Weighted clusters for the spin-1/2 Heisenberg model in a field on a bond-depleted simple cubic lattice, J = (1, 1, 0.6), h = 0.8

Spins 1/2 sit on an infinite simple cubic lattice with 1/12 of its bonds removed. Its 3D cell has four sites (A1, A2, B1, B2), and A2(0,1,1) is A2 shifted by (0,1,1) cells. Each cell's eleven bonds form three symmetry classes:
class 1, J₁ = 1: A1–A2, A1–A2(0,1,1) (making chains)
class 2, J₂ = 1: B1–B2 (making dimers)
class 3, J₃ = 0.6: A1–B1(0,1,0), A1–B1(1,1,1), A1–B2, A1–B2(1,1,0), A2–B1, A2–B1(1,1,0), A2–B2(1,0,0), A2–B2(0,0,−1) (making sheets)
H = Σ J Sᵢ·Sⱼ − h Σ Sᶻᵢ counts each bond once, with h = 0.8 and ħ = 1. Bound the ground-state energy per site, e.

Bounds are rounded outwards (lower ones down, upper ones up), and the levels in the term-by-term sum down. Unless stated otherwise, gaps and percentages come from the printed numbers.

Let c₁, c₂, c₃ be the means of ⟨S·S⟩ over each class and m(A), m(B) those of ⟨Sᶻ⟩ over each letter's sites. Then e = 0.5 c₁ + 0.25 c₂ + 1.2 c₃ − 0.4 m(A) − 0.4 m(B). Let each bond take the field (2/11)|J| from an A site and (4/17)|J| from a B site. One bond splits by its total Sᶻ, with levels −0.75, 0.25, 3/44, 19/44 in class 1; −0.75, 0.25, 1/68, 33/68 in class 2; −0.15 ± √(0.3² + (3/187)²), 93/3740, 1029/3740 in class 3. Term by term, e ≥ −(3/4) × 0.75 − 2 × 0.4505 = −1.4635.

Any state bounds e from above. These repeat a unit along the given cell vectors, perhaps with commuting or disjoint gates on top, so that interval arithmetic can evaluate them on the infinite lattice.
optimized unit | repeated by | e ≤
eight unentangled spins | (1,1,0) (1,0,1) (0,1,1) | −0.5302
eight spins with 22 commuting gates exp(−iθSᶻSᶻ), one a bond, in local axes | (1,1,0) (1,0,1) (0,1,1) | −0.6244
one 16-site cluster | (1,1,0) (1,0,1) (0,2,2) | −0.5986
one 16-site cluster joined by four 4-site gates | (1,2,1) (1,0,1) (1,0,−1) | −0.6221

For Anderson's cluster bound, spread one cell's total couplings, 2 for c₁, 1 for c₂, 4.8 for c₃, −1.6 for m(A) and −1.6 for m(B), over the matching terms in a cluster, to make an operator W. Averaged over its symmetry copies, ⟨W⟩ = 4e in the ground state, so e ≥ λ/4 for its lowest eigenvalue λ. The weights can be tuned, and other terms added with weights that cancel over equivalent places, since neither changes that average. These are six of 50 clusters tried with tuned weights, each the best trade-off of bound and simplicity in its size range, except V, picked as a weaker contrast:
I, a class-3 bond with four of its nine neighbours: A1, B1(0,1,0), A2(0,1,1), B2(0,1,0), B2, B2(1,1,0)
II, a class-3 bond with five of its nine neighbours: A1, B1(0,1,0), A2(0,1,1), B2(0,1,0), A2, B2, B2(1,1,0)
III, a class-3 bond with eight of its nine neighbours: A1, B1(0,1,0), A2(0,1,1), B2(0,1,0), A2, A2(−1,0,0), A2(0,1,0), B2, B2(1,1,0), B1(1,1,1)
IV, a class-3 bond with its nine neighbours and one further site: A1, B1(0,1,0), A2(0,1,1), B2(0,1,0), A2, A2(−1,0,0), A2(0,1,0), B2, B2(1,1,0), A1(−1,0,−1), B1(1,1,1), B2(1,1,1)
V, B1 with its five neighbours and six further sites: B1, B2, A2, A1(0,−1,0), A2(−1,−1,0), A1(−1,−1,−1), A2(0,−1,0), A1(0,−1,−1), A2(−1,−1,−1), A1(−1,−2,−1), B2(0,−1,−1), B1(0,−1,−1)
VI, a class-3 bond with its nine neighbours and three further sites: A1, B1(0,1,0), A2(0,1,1), B2(0,1,0), A2, A2(−1,0,0), A2(0,1,0), B2, B2(1,1,0), A1(−1,0,−1), B1(1,1,1), B2(1,1,1), B1, B1(1,1,0)

The table has certified lower bounds on e, with the number of free weights in brackets. The gap is from a row's best bound to the best trial state's energy, relative to that energy's magnitude, 0.6244.
cluster | sites | bonds by class | equal weights | tuned weights | added pair terms | added three-site terms | gap | seconds
I | 6 | 1+1+4 | −0.8884 | −0.7924 (5) | −0.7895 (11) | −0.7843 (20) | 26% | 0.4
II | 7 | 2+1+4 | −0.9113 | −0.7494 (7) | −0.7387 (19) | −0.7350 (45) | 18% | 1
III | 10 | 2+1+9 | −0.8325 | −0.7073 (12) | −0.6962 (44) | −0.6892 (173) | 10% | 24
IV | 12 | 2+2+11 | −0.7925 | −0.6966 (17) | −0.6850 (73) | not run | 9.7% | 16
V | 12 | 4+2+8 | −0.8098 | −0.7637 (1) | none free | none free | 22% | 3
VI | 14 | 2+4+13 | −0.7830 | −0.6896 (20) | not run | not run | 10% | 20
On IV, tuned weights close 57% of the gap from −0.7925 and added pair terms 6.9%. The 10 sites of III beat the 12 of V by 0.0745.

Number the sites of III from 1 to 10. Each row's terms share its weight evenly.
for | terms | equal weight | mean in a ground state of that W | tuned weight
c₁ | 1–3 | 1 | −0.406 | 1.01
c₁ | 1–5 | 1 | −0.435 | 0.99
c₂ | 2–4 | 1 | −0.545 | 1
c₃ | 1–2 | 8/15 | −0.225 | 1.43
c₃ | 1–8, 1–9 | 16/15 | −0.213 | 1.62
c₃ | 1–10 | 8/15 | −0.258 | 0.82
c₃ | 2–6, 2–7 | 16/15 | −0.253 | 0.83
c₃ | 3–4 | 8/15 | −0.373 | 0.13
c₃ | 6–8, 7–9 | 16/15 | −0.628 | −0.03
m(A) | 1 | −0.32 | −0.231 | −1.17
m(A) | 3 | −0.32 | 0.298 | −0.17
m(A) | 5 | −0.32 | 0.371 | −0.14
m(A) | 6, 7 | −0.64 | −0.157 | −0.12
m(B) | 2 | −0.32 | 0.183 | −0.89
m(B) | 4 | −0.32 | −0.166 | −0.39
m(B) | 8, 9 | −0.64 | 0.196 | −0.21
m(B) | 10 | −0.32 | 0.466 | −0.11
Equal weights let c₃ be −0.628 on 6–8 but −0.213 on the equivalent 1–8. Tuning gives these two terms the weights −0.015 and 0.81, and both means become −0.301 in a mixture of the tuned W's lowest states. For total Sᶻ = −2, −1, 0, 1, 2, W's lowest levels are −2.7118, −2.8060, −2.8295, −2.8289, −2.7875, and no other sector goes below the least of them. With these rounded weights, interval Cholesky factorization proves W ≥ −2.8295, so e ≥ −0.7074. The table's −0.7073 comes from a separate certificate, with the weights tuned to seven decimals.

That optimum still tells apart operators that the lattice makes equivalent. Added terms equalize the sets (a), (b) and (c) in turn, each the best of up to four tried, using three of the 32 further free weights.
set | added terms | mean just before its turn | weight
(a) | SˣSˣ + SʸSʸ on 2–8, 2–9 | 0.183 | −0.675
(a) | SˣSˣ + SʸSʸ on 8–10, 9–10 | 0.249 | 0.675
(b) | SˣSˣ + SʸSʸ on 2–10 | 0.163 | −0.192
(b) | SˣSˣ + SʸSʸ on 8–9 | 0.220 | 0.192
(c) | Sᶻ₂Sᶻ₈, Sᶻ₂Sᶻ₉ | 0.049 | −0.376
(c) | Sᶻ₈Sᶻ₁₀, Sᶻ₉Sᶻ₁₀ | 0.083 | 0.376
The 17 earlier weights are now 1.004, 0.996, 1, 1.372, 1.675, 0.884, 0.779, 0.13, −0.04, −1.131, −0.172, −0.132, −0.165, −0.89, −0.401, −0.195, −0.114. With this rounding, W ≥ −2.8033, so e ≥ −0.7009, a gain of 0.0065. With unrounded weights, the three steps bring 46%, 18% and 36% of the gain. The table's −0.6962 comes from a separate certificate, with all 44 free weights tuned to seven decimals.

The best lower bound is the table's entry for IV with added pair terms, whose certificate isn't printed. So −0.6850 ≤ e ≤ −0.6244, which is 0.0942 to 0.1548 below the unentangled state's −0.5302. Diagonalizing 16 sites with periods (1,1,2) (1,−1,0) (0,1,−1) gives an uncertified −0.6671.
uncertified mean | optimum of cluster IV | best trial state | difference × coefficient in e
c₁ | −0.3536 | −0.3207 | 0.0165
c₂ | −0.4233 | −0.3487 | 0.0187
c₃ | −0.2951 | −0.2584 | 0.0440
m(A) | 0.0490 | 0.0600 | −0.0044
m(B) | 0.0715 | 0.1073 | −0.0143
The last column adds up to 0.0605, which differs from cluster IV's gap of 0.0606 owing to rounding.

Retuning cluster IV, without added terms, at other values of h gives these bounds, beside some of its uncertified means:
h | e ≥ | m(A) | m(B)
0.2 | −0.6710 | 0.01 | 0.01
0.4 | −0.6751 | 0.03 | 0.04
0.6 | −0.6834 | 0.04 | 0.06
1 | −0.7133 | 0.07 | 0.11
1.2 | −0.7338 | 0.09 | 0.14
1.6 | −0.7915 | 0.12 | 0.22
Used as a trial state at another h, the original ground state has energy e + (−0.5 m(A) − 0.5 m(B))(h − 0.8), which can't be below that row's bound. Since e ≤ −0.6244, h = 1.6 gives 0.5 m(A) + 0.5 m(B) ≤ (−0.7915 + 0.6244)/(−0.8) ≤ 0.209 and h = 0.2 gives 0.5 m(A) + 0.5 m(B) ≥ (−0.6710 + 0.6244)/0.6 ≥ −0.078.